How much frustration a ferromagnet on a modulated checkerboard lattice survives, J = (−0.5, −1, J₃)

Spins 1/2 sit on an infinite checkerboard lattice with a periodic pattern of couplings. Its 2D cell has two sites (A1, A2), and A2(−1,−1) is A2 shifted by (−1,−1) cells. Each cell's six bonds form three symmetry classes:
class 1, J₁ = −0.5: A1–A2, A1–A2(−1,−1) (making chains)
class 2, J₂ = −1: A1–A1(0,1), A2–A2(1,0) (making chains)
class 3, J₃ > 0: A1–A2(−1,0), A1–A2(0,−1) (making chains)
H = Σ J Sᵢ·Sⱼ counts each bond once, with ħ = 1. Bound J₃*, the largest J₃ at which the fully polarized state is a ground state.

Bounds are rounded outwards (lower ones down, upper ones up). Gaps and percentages come from the printed bounds.

Let p₁, p₂, p₃ average the singlet projector Π = 1/4 − S·S by class. A cell's energy exceeds the polarized state's by p₁ + 2p₂ − 2J₃p₃. Three spins obey aΠ₁₂ + bΠ₂₃ ≥ Π₁₃/(1/a + 1/b) for a, b > 0, like conductances in series. The path A1–A2–A2(−1,0) spans a class-3 bond. Sharing each ferromagnetic coupling among that path's symmetry copies gives 1/2 to its one class-1 bond and 1 to its one class-2 bond. So J₃* ≥ 1/(2 + 1) = 1/3.

To test a magnon, tilt the spins by small angles proportional to u = 0, 1 on A1, A2 in every cell. A bond's Π is then proportional to (Δu)², and by class Σ(Δu)² is 2 × 1² = 2, 0 and 2 × 1² = 2. So J₃* ≤ (0.5 × 2)/2 = 1/2 = 0.5.

Each of these optimized states lies below the polarized one for J₃ over its entry, by interval arithmetic.
state | J₃* ≤
two magnons over 3000 nearby relative positions, with Bloch phases (0°, 0°) per cell | 0.482
three magnons over 9000 nearby relative positions, with Bloch phases (0°, 0°) per cell | 0.481
four magnons over 12000 nearby relative positions, with Bloch phases (0°, 0°) per cell | 0.487
two unentangled spins, repeated by (1,0) (0,1), with p₃ = 0.50 | 0.501
one 14-site cluster, repeated by (3,−4) (1,1), with p₃ = 0.61 | 0.434
two 12-site clusters joined by six 4-site gates, repeated by (4,0) (1,3), with p₃ = 0.62 | 0.425

Spread the coefficients of p₁ + 2p₂ − 2J₃p₃ over a cluster to make an operator W, perhaps with added terms whose weights cancel over equivalent places. If W ≥ 0, then summing its symmetry copies shows that no state lies below the polarized one, so J₃* ≥ J₃. Here are six of 50 clusters tried with tuned weights, each the best trade-off of bound and simplicity in its size range, except III, picked as a weaker contrast:
I, a triangle with two of its ten neighbours: A1, A2, A2(−1,0), A1(0,1), A1(0,−1)
II, a class-1 bond with six of its eight neighbours: A1, A2, A1(0,1), A2(−1,0), A1(1,0), A2(0,−1), A1(0,−1), A2(1,0)
III, a tetrahedron with four of its twelve neighbours: A1, A2, A1(0,1), A2(−1,0), A1(−1,0), A2(0,1), A1(1,1), A2(−1,−1)
IV, a class-1 bond with its eight neighbours: A1, A2, A1(1,0), A2(0,−1), A1(1,1), A2(−1,−1), A1(0,−1), A2(1,0), A1(0,1), A2(−1,0)
V, A1 with its six neighbours and six further sites: A1, A2(−1,0), A2(0,−1), A2, A2(−1,−1), A1(0,1), A1(0,−1), A1(1,0), A1(−1,0), A1(1,1), A1(−1,−1), A2(1,0), A2(−2,−1)
VI, a tetrahedron with ten of its twelve neighbours: A1, A2, A1(0,1), A2(−1,0), A1(−1,0), A1(−1,1), A2(−2,0), A2(−1,−1), A2(0,−1), A1(0,−1), A1(1,0), A1(1,1), A2(1,0), A2(−1,1)
The table has the best J₃ at which a search by Newton's method certified each, to 0.001, with the number of free weights in brackets.
cluster | sites | equal weights | tuned weights | added pair terms | added four-site terms | gap relative to 0.425 | seconds
I | 5 | 0.313 | 0.338 (4) | none free | none free | 20% | 0.1
II | 8 | 0.285 | 0.352 (5) | 0.363 (6) | 0.364 (12) | 14% | 0.9
III | 8 | 0.097 | 0.333 (2) | none free | none free | 22% | 1
IV | 10 | 0.337 | 0.383 (8) | 0.384 (14) | not run | 9.6% | 3
V | 13 | 0.323 | 0.386 (10) | 0.388 (25) | not run | 8.7% | 14
VI | 14 | 0.139 | 0.386 (25) | 0.390 (72)* | not run | 8.2% | 83
A * after a bound marks a search that stopped early.

At J₃ = 0.38, number the sites of IV from 1 to 10 and share out these weights evenly:
Π, class 1, total 1: 0.33 over 1–2; 0.33 over 1–6, 2–5; 0 over 3–4; 0.18 over 3–8, 4–7; 0.16 over 9–10
Π, class 2, total 2: 0.88 over 1–7, 2–8; 0.92 over 1–9, 2–10; 0.2 over 3–5, 4–6
Π, class 3, total −0.76: −0.25 over 1–4, 2–3; −0.37 over 1–10, 2–9; −0.14 over 5–8, 6–7
Interval Cholesky factorization proves W ≥ 0.0014 outside the polarized multiplet, where it vanishes, so J₃* ≥ 0.38. The table's 0.383 comes from a separate certificate at that J₃, with the weights tuned to seven decimals.

The best lower bound is the table's entry for VI with added pair terms, whose certificate isn't printed. So 0.390 ≤ J₃* ≤ 0.425. Cluster VI closes 62% of the distance from 1/3 to 0.425. The softest single magnon found would put the threshold at 0.500, which the state of two 12-site clusters joined by six 4-site gates proves too high by at least 0.075.